Delsarte–Yudin bounds for 27 axes on ℝP² with the image-screened repulsion 1/r − 1/√(r² + 0.25)

N = 27 undirected axes in ℝ³ act as classical particles. Two at an angle θ have the distance r = sin θ. The energy E sums 1/r − 1/√(r² + 0.25) over all 351 pairs, and E₀ is its minimum.

Bounds are rounded outwards (lower ones down, upper ones up). Gaps come from the printed bounds, and shares of the gap are rounded so that they add up.

Write 1/r − 1/√(r² + 0.25) as f(t), with t = cos²θ. The zonal polynomials of ℝP² are P₁ = (3t − 1)/2, P₂ = (35t² − 30t + 3)/8, P₃ = (231t³ − 315t² + 105t − 5)/16, P₄ = (6435t⁴ − 12012t³ + 6930t² − 1260t + 35)/128, P₅ = (46189t⁵ − 109395t⁴ + 90090t³ − 30030t² + 3465t − 63)/256, P₆ = (676039t⁶ − 1939938t⁵ + 2078505t⁴ − 1021020t³ + 225225t² − 18018t + 231)/1024, … By the addition theorem, each structure factor S_k = 1 + (2/27) Σ_pairs P_k(t) is a sum of squares. For h = Σ c_k P_k,
E = 364.5 c₀ − 13.5 h(1) + Σ_pairs (f − h) + 13.5 Σ_(k≥1) c_k S_k,
so E₀ ≥ 364.5 c₀ − 13.5 h(1) if h ≤ f and c₁, c₂, … ≥ 0.

Where should h touch f? The uniform moments are ⟨t^j⟩ = 1/3, 1/5, 1/7, 1/9, 1/11, 1/13, … If S₁ to S_m vanished, a particle's 26 partners would have Σ t^j = 27⟨t^j⟩ − 1 = 8, 22/5, 20/7, 2, 16/11, 14/13, … up to j = m. Rule m, the Gauss or Radau quadrature for these sums, puts w partners at each root t of a polynomial. As f's derivatives are nonnegative, its Hermite interpolant there is an h ≤ f. Each has c_k ≥ 0, and proves E₀ ≥ 13.5 Σ w f. The last column is the rule's own 1 + Σ w P_(m+1)(t), which no real configuration can make negative. All entries are calculated from the unrounded t and w.
m | polynomial | t (w) | f(t) | lower bound | S_(m+1)
1 | 13t − 4 | 4/13 (26) | 0.1717 | 60.2 | −8.5
2 | t(20t − 11) | 0 (11.45), 11/20 (14.55) | 0.1056, 0.2955 | 74.3 | −6.3
3 | 245t² − 190t + 17 | 0.103 (16.66), 0.672 (9.34) | 0.1222, 0.4312 | 81.85 | −4.5
4 | t(357t² − 350t + 65) | 0 (7.09), 0.249 (12.09), 0.731 (6.82) | 0.1056, 0.1544, 0.5411 | 85.14 | −2.5
5 | 462t³ − 525t² + 140t − 5 | 0.042 (10.94), 0.341 (9.23), 0.753 (5.83) | 0.1119, 0.1831, 0.5937 | 86.062 | 0.55
At m = 6, the rule has a root outside (0, 1). Rule 5 has S₇ = 6.8, S₈ = −2.3, S₉ = 0.33, S₁₀ = 0.55, S₁₁ = 0.82.

For an explicit h of degree 5, round the nodes to 0.05, 0.05, 0.35, 0.35, 0.75, 0.75 (doubled where h is tangent). Calculated unrounded and shown to 5 decimals, f's divided differences are
order 0: 0.11311, 0.11311, 0.18625, 0.18625, 0.58579, 0.58579
order 1: 0.15963, 0.24382, 0.36851, 0.99883, 2.58579
order 2: 0.28066, 0.41561, 1.57581, 3.96739
order 3: 0.44981, 1.65743, 5.97897
order 4: 1.72517, 6.17362
order 5: 6.35493
h = 0.11311 + 0.15963(t − 0.05) + 0.28066(t − 0.05)² + 0.44981(t − 0.05)²(t − 0.35) + 1.72517(t − 0.05)²(t − 0.35)² + 6.35493(t − 0.05)²(t − 0.35)²(t − 0.75)
= 0.1045 + 0.19295t − 0.60372t² + 4.12185t³ − 8.12498t⁴ + 6.35493t⁵
= 0.31186 + 0.68562 P₁ + 0.5526 P₂ + 0.32247 P₃ + 0.13777 P₄ + 0.03522 P₅.
Here f − h = (t − 0.05)²(t − 0.35)²(t − 0.75)² f⁽⁶⁾(ξ)/720 ≥ 0, h(1) = 2.0455 and E₀ ≥ 86.05.

Rule 5 violates S₈ ≥ 0. Linear programs go further, with h ≤ f proved in interval arithmetic.
degree | k > 5 held at S_k ≈ 0 | nearest shells t (w) with w ≥ 0.01, uncertified | lower bound | next S_k ≤ −0.002 (k ≤ 20) | seconds
8 | 8 | 0.065 (8.84), 0.353 (8.74), 0.754 (5.76) | 86.105 | S₉ = −2.1 | 0.07
9 | 8, 9 | 0.167 (4.06), 0.375 (7.41), 0.756 (5.66) | 86.152 | S₁₀ = −1.5 | 0.07
10 | 8, 9, 10 | 0.263 (5.03), 0.411 (4.93), 0.758 (5.57) | 86.182 | S₁₁ = −0.17 | 0.07
11 | 8, 9, 10, 11 | 0.271 (5.2), 0.416 (4.61), 0.758 (5.57) | 86.184 | S₁₆ = −0.83 | 0.07
20 | 8, 9, 10, 11, 16, 17, 20 | 0.285 (4.48), 0.418 (4.4), 0.758 (5.56) | 86.184 | – | 0.1

The best of 1000 numerical descents has, numerically, the point group D3d, 7 kinds of site and the Delaunay coordinations 5 (×6), 6 (×21), with t from 4×10⁻⁷ to 0.813. Its verified energy gives 86.184 ≤ E₀ ≤ 86.483. Random positions average 162.74, so the correlation energy (the amount that the upper bound saves) is 76.26. Relative to the correlation energy, the gap is 34% at degree 1, 16% at 2, 6.1% at 3, 1.8% at 4, 0.55% at 5, 0.50% at 8, 0.43% at 9, 0.39% at 10, 0.39% at 11 and 0.39% at 20.

Of the remaining gap of 0.299, Σ (f − h) supplies 52.1% (all shares are uncertified, and from unrounded values). Here the trial's pairs are assigned to the relaxed optimum's nearest shell in t:
r | partners, relaxed | partners, trial | share of gap
0.492 | 5.56 | 5.78 | 51.4%
0.763 | 4.40 | 4.44 | 0.6%
0.846 | 4.48 | 2.44 | 0.1%
0.884 | 1.05 | 3.56 | under 0.1%
0.971 | 6.95 | 4.67 | under 0.1%
0.990 | 1.95 | 3.56 | under 0.1%
1.000 | 1.60 | 1.56 | under 0.1%
The S_k supply 47.9%, with 5.9% from those that the next table leaves out. Forbidding P_k at degree 20 adds the last column to the relative gap. A 0 means zero within the solvers' tolerance.
k | c_k | relaxed S_k | trial S_k | share of gap | loss
1 | 0.684 | 0 | 0.0012 | 3.6% | 60%
2 | 0.548 | 0 | 0.00033 | 0.8% | 30%
3 | 0.317 | 0 | 0.0092 | 13.3% | 13%
4 | 0.135 | 0 | 0.022 | 13.7% | 4.6%
5 | 0.0344 | 0 | 0.019 | 3.0% | 1.3%
6 | 0 | 1.2 | 1.5 | 0% | 0
7 | 0 | 4.7 | 4.0 | 0% | 0
8 | 0.00644 | 0 | 0.084 | 2.4% | 0.085%
9 | 0.00720 | 0 | 0.16 | 5.2% | 0.061%

No slack term can exceed the gap, so a ground state has every r ≥ 0.3 (by interval bounds on the last f − h; the trial's least is 0.432) and S₁ ≤ 0.299/(13.5c₁) ≤ 0.033.